Weighted clusters for the spin-1/2 J–Q model on the ruby lattice with centred triangles, J = (1, 1, 1), Q = 5

Spins 1/2 sit on the infinite ruby lattice with centred triangles. Its 2D cell has eight sites (A1 to A6, B1, B2), and A6(0,1) is A6 shifted by (0,1) cells. Each cell's 18 bonds form three symmetry classes:
class 1, J₁ = 1: A1–A2, A1–A5, A2–A5, A3–A4, A3–A6, A4–A6 (making triangles)
class 2, J₂ = 1: A1–A3, A1–A6(0,1), A2–A3(1,0), A2–A4(0,1), A4–A5, A5–A6(1,0) (making hexagons)
class 3, J₃ = 1: A1–B2, A2–B2, A3–B1, A4–B1, A5–B2, A6–B1 (spokes, making three-arm stars)
H = Σ J Sᵢ·Sⱼ − Q Σ R counts each bond once, with Q = 5 and ħ = 1. Each cell has a term R on the rings A1–A2–A4(0,1)–A6(0,1), A1–A3–A4–A5 and A2–A3(1,0)–A6(1,0)–A5. On a ring 1–2–3–4, R = Π₁₂Π₃₄ + Π₁₄Π₂₃, with the singlet projector Πᵢⱼ = 1/4 − Sᵢ·Sⱼ. Bound the ground-state energy per site, e.

Bounds are rounded outwards (lower ones down, upper ones up). Unless stated otherwise, gaps and percentages come from the printed numbers.

Let c₁, c₂, c₃ be the means of ⟨S·S⟩ over each class and r that of ⟨R⟩ over the rings. Then e = 0.75 c₁ + 0.75 c₂ + 0.75 c₃ − 1.875 r. One bond has S·S = −3/4, 1/4 at total spin 0, 1, with levels −0.75, 0.25. R lies between 0 and 3/2. Term by term, e ≥ −(9/4) × 0.75 − (3/8) × 7.5 = −4.5000.

Any state bounds e from above. These repeat a unit along the given cell vectors, perhaps with commuting or disjoint gates on top, so that interval arithmetic can evaluate them on the infinite lattice.
optimized unit | repeated by | e ≤
16 unentangled spins | (1,0) (1,−2) | −1.0937
one 16-site cluster | (1,0) (1,−2) | −1.6128
one 16-site and one 8-site cluster joined by six 4-site gates | (1,1) (1,−2) | −1.7260

For Anderson's cluster bound, spread one cell's total couplings, 6 for c₁, 6 for c₂, 6 for c₃ and −15 for r, over the matching terms in a cluster, to make an operator W. Averaged over its symmetry copies, ⟨W⟩ = 8e in the ground state, so e ≥ λ/8 for its lowest eigenvalue λ. The weights can be tuned, and other terms added with weights that cancel over equivalent places, since neither changes that average. These are six of 46 clusters tried with tuned weights, each the best trade-off of bound and simplicity in its size range, except V, picked as a weaker contrast:
I, A1 with three of its five neighbours and two further sites: A1, B2, A2, A5, A3(1,0), A6(1,0)
II, A1 with three of its five neighbours and four further sites: A1, B2, A2, A5, A3(1,0), A6(1,0), A4, A4(0,1)
III, B1 with its three neighbours and six further sites: B1, A3, A4, A6, A1, A5, A1(0,−1), A2(−1,0), A2(0,−1), A5(−1,0)
IV, A1 with its five neighbours and seven further sites: A1, B2, A2, A5, A3(1,0), A6(1,0), B1(1,0), A3, A6(0,1), A4, A4(0,1), A2(−1,0), A5(−1,1)
V, B1 with its three neighbours and nine further sites: B1, A3, A4, A6, A1, A5, A1(0,−1), A2(−1,0), A2(0,−1), A5(−1,0), A2, A1(−1,0), A5(0,−1)
VI, a square with its eight neighbours and four further sites: A1, A3, A4, A5, B1, B2, A2, A6, A2(−1,0), A2(0,−1), A6(1,0), A6(0,1), A1(0,−1), A3(1,0), A4(0,1), A5(−1,0)

The table has certified lower bounds on e, with the number of free weights in brackets. The gap is from a row's best bound to the best trial state's energy, relative to 1.4916, that state's depth below the infinite-temperature energy −0.234375.
cluster | sites | bonds by class | equal weights | tuned weights | added pair terms | added four-site terms | gap | seconds
I | 6 | 4+2+3 | −3.5735 | −3.0894 (3) | none free | −3.0894 (4) | 91% | 0.1
II | 8 | 4+4+3 | −3.3828 | −2.2421 (4) | −2.2006 (7) | −2.1716 (27) | 30% | 0.3
III | 10 | 6+6+3 | −2.2224 | −2.0613 (1) | none free | none free | 22% | 0.2
IV | 13 | 6+8+5 | −2.2349 | −2.0426 (9) | −2.0178 (25) | not run | 20% | 3
V | 13 | 12+6+3 | −2.1733 | −2.0565 (2) | −2.0562 (3) | −2.0424 (11) | 21% | 3
VI | 16 | 10+10+6 | −2.3614 | −2.0179 (6) | −2.0096 (16) | not run | 19% | 26
On VI, tuned weights close 54% of the gap from −2.3614 and added pair terms 1.3%.

Number the sites of VI from 1 to 16. Each row's terms share its weight evenly.
for | terms | equal weight | mean in a ground state of that W | tuned weight
c₁ | 1–4, 2–3 | 1.2 | 0.138 | 2.2
c₁ | 1–7, 2–8, 3–8, 4–7 | 2.4 | −0.343 | 8.8
c₁ | 9–16, 10–13, 11–14, 12–15 | 2.4 | −0.566 | −5
c₂ | 1–2, 3–4 | 1.2 | −0.196 | 3.2
c₂ | 1–12, 2–9, 3–10, 4–11 | 2.4 | −0.408 | 1.9
c₂ | 7–14, 7–15, 8–13, 8–16 | 2.4 | −0.321 | 0.9
c₃ | 1–6, 2–5, 3–5, 4–6 | 4 | −0.345 | 4.2
c₃ | 5–8, 6–7 | 2 | 0.208 | 1.8
r | 1–2–3–4 | −3 | 0.257 | −4.8
r | 1–7–15–12, 7–14–11–4, 9–2–8–16, 13–10–3–8 | −12 | 1.096 | −10.2
Equal weights let r be 0.257 on 1–2–3–4 but 1.096 on the equivalent 1–7–15–12. Tuning gives these two terms the weights −4.8 and −2.6, and both means become 0.810 in a mixture of the tuned W's lowest states. For total Sᶻ = 0, 1, 2, 3, 4, W's lowest levels are −16.1431, −16.0929, −16.0826, −15.5304, −14.6559, and no other sector goes below the least of them. With these rounded weights, interval Cholesky factorization proves W ≥ −16.1431, so e ≥ −2.0179.

That optimum still tells apart operators that the lattice makes equivalent. Added terms equalize the sets (a), (b) and (c) in turn, each the best of up to four tried, using five of the ten further free weights.
set | added terms | mean just before its turn | weight
(a) | S·S on 1–5, 2–6, 3–6, 4–5 | 0.067 | −1.5
(a) | S·S on 5–9, 5–10, 6–11, 6–12 | 0.092 | 1.2
(a) | S·S on 5–13, 5–16, 6–14, 6–15 | 0.103 | 0.3
(b) | S·S on 1–13, 2–14, 3–15, 4–16 | −0.062 | 0.7
(b) | S·S on 9–10, 11–12 | −0.137 | −0.7
(c) | S·S on 1–3, 2–4 | 0.101 | −0.9
(c) | S·S on 1–15, 2–16, 3–13, 4–14 | 0.101 | −0.8
(c) | S·S on 7–11, 7–12, 8–9, 8–10 | 0.118 | 1.7
The ten earlier weights are now 2.4, 8.8, −5.2, 3.4, 3.2, −0.6, 4.1, 1.9, −5, −10. With this rounding, W ≥ −16.0847, so e ≥ −2.0106, a gain of 0.0073. With unrounded weights, the three steps bring 39.4%, 34.1% and 26.5% of the gain. The table's −2.0096 comes from a separate certificate, with all 16 free weights tuned to seven decimals.

The best lower bound is the table's entry for VI with added pair terms, whose certificate isn't printed. So −2.0096 ≤ e ≤ −1.7260, which is 0.6323 to 0.9159 below the unentangled state's −1.0937. Diagonalizing 16 sites with periods (1,0) (1,−2) gives an uncertified −1.8885.
uncertified mean | optimum of cluster VI | best trial state | difference × coefficient in e
c₁ | −0.1643 | −0.1706 | −0.0047
c₂ | −0.4134 | −0.3403 | 0.0548
c₃ | −0.0807 | −0.0976 | −0.0127
r | 0.8084 | 0.6772 | 0.2460
The last column adds up to 0.2834, which differs from cluster VI's gap of 0.2836 owing to rounding.

Retuning cluster IV, without added terms, at other values of Q gives these bounds, beside its uncertified means:
Q | e ≥ | c₁ | c₂ | c₃ | r
2 | −1.1298 | −0.18 | −0.39 | −0.14 | 0.80
3 | −1.4318 | −0.18 | −0.40 | −0.12 | 0.81
4 | −1.7364 | −0.18 | −0.40 | −0.10 | 0.81
6 | −2.3498 | −0.19 | −0.40 | −0.09 | 0.82
7 | −2.6577 | −0.19 | −0.40 | −0.08 | 0.82
9 | −3.2749 | −0.19 | −0.40 | −0.07 | 0.82
Used as a trial state at another Q, the original ground state has energy e + (−0.375 r)(Q − 5), which can't be below that row's bound. Since e ≤ −1.7260, Q = 9 gives r ≤ (−3.2749 + 1.7260)/(−1.5) ≤ 1.033 and Q = 2 gives r ≥ (−1.1298 + 1.7260)/1.125 ≥ 0.529.